A ring of 23 squares around 2/5 of a flux quantum

· · A B C D E
F G H I J K L
M N ○ O P Q ·
R S T U V W ·

A flux f = 2/5 threads the hole ○, and the lettered unit squares are field-free, with Neumann walls. Bound the lowest eigenvalue λ₁ of the continuum magnetic Laplacian.

Bounds, including those on the difference between two levels, are rounded outwards (lower ones down, upper ones up). Gaps and that difference come from the printed bounds.

For an upper bound, let ψ have constant modulus, and let its phase change only across the strips from the hole to the outside: T of length 1; AH and MN of length 2; OPQ of length 3. They add like resistors, to Σ1/length = 7/3, so λ₁ ≤ (4π/5)²/(23×7/3) ≤ 0.118.

From below, split ψ into its means on the squares and a remainder, which costs at least π². That gives 1/λ₁ ≤ 1/a + 1/π², where a is the lowest level of the squares' graph Laplacian, with the phase 4π/5 on ST. Less 0.0357, that matrix has these Gaussian pivots:

square | neighbours | diagonal | pivot
A | B H | 1.9643 | 1.964
B | A C I | 2.9643 | 2.455
C | B D J | 2.9643 | 2.557
D | C E K | 2.9643 | 2.573
E | D L | 1.9643 | 1.576
F | G M | 1.9643 | 1.964
G | F H N | 2.9643 | 2.455
H | A G I | 2.9643 | 1.922
I | B H J O | 3.9643 | 2.671
J | C I K P | 3.9643 | 2.907
K | D J L Q | 3.9643 | 2.947
L | E K | 1.9643 | 0.749
M | F N R | 2.9643 | 2.317
N | G M S | 2.9643 | 1.735
O | I P U | 2.9643 | 2.447
P | J O Q V | 3.9643 | 2.842
Q | K P W | 2.9643 | 1.684
R | M S | 1.9643 | 1.349
S | N R T | 2.9643 | 1.065
T | S U | 1.9643 | 1.025
U | O T V | 2.9643 | 1.604
V | P U W | 2.9643 | 1.520
W | Q V | 1.9643 | 0.0013

All 23 are positive, so a > 0.0357 and λ₁ ≥ 0.0355. On Crouzeix–Raviart triangles of diameter h:

h | edges | Liu's bound | linear Ritz | gap/Ritz | time
1 | 151 | 0.0389 | 0.0487 | 20% | 10 ms
1/2 | 578 | 0.0414 | 0.0454 | 8.8% | 30 ms
1/4 | 2260 | 0.0425 | 0.0442 | 3.8% | 60 ms
1/8 | 8936 | 0.04302 | 0.04365 | 1.4% | 0.3 s

Given Liu's bound on a higher level, Lehmann–Goerisch with quartic elements encloses two.

f | graph bound | given | λ₁ | λ₂ | strips' bound
1/10 | 0.00274 | λ₃ ≥ 0.546 | 0.003390 to 0.003391 | 0.1937 to 0.1938 | 3π²/4025 ≤ 0.00736
1/5 | 0.0105 | λ₃ ≥ 0.538 | 0.01313 to 0.01314 | 0.1804 to 0.1805 | 12π²/4025 ≤ 0.0295
3/10 | 0.0225 | λ₃ ≥ 0.529 | 0.02770 to 0.02771 | 0.1614 to 0.1615 | 27π²/4025 ≤ 0.0663
2/5 | 0.0355 | λ₃ ≥ 0.524 | 0.04332 to 0.04333 | 0.1422 to 0.1423 | 48π²/4025 ≤ 0.118
9/20 | 0.0404 | λ₃ ≥ 0.522 | 0.04898 to 0.04899 | 0.1356 to 0.1357 | 243π²/16100 ≤ 0.149
1/2 | 0.0422 | λ₃ ≥ 0.522 | 0.05114 to 0.05115 | 0.1331 to 0.1332 | 3π²/161 ≤ 0.184

At f = 1/2 they avoid crossing by 0.0819 to 0.0821, and the lower quartic state has these probabilities, in percent and uncertified:

   ·    ·  4.3  5.5  6.8  7.9  8.5
 0.8  1.4  3.3  5.1  6.4  7.6  8.4
 0.4  0.4    ○  4.5  5.8  6.9    ·
 0.1 <0.1  0.9  3.3  5.3  6.4    ·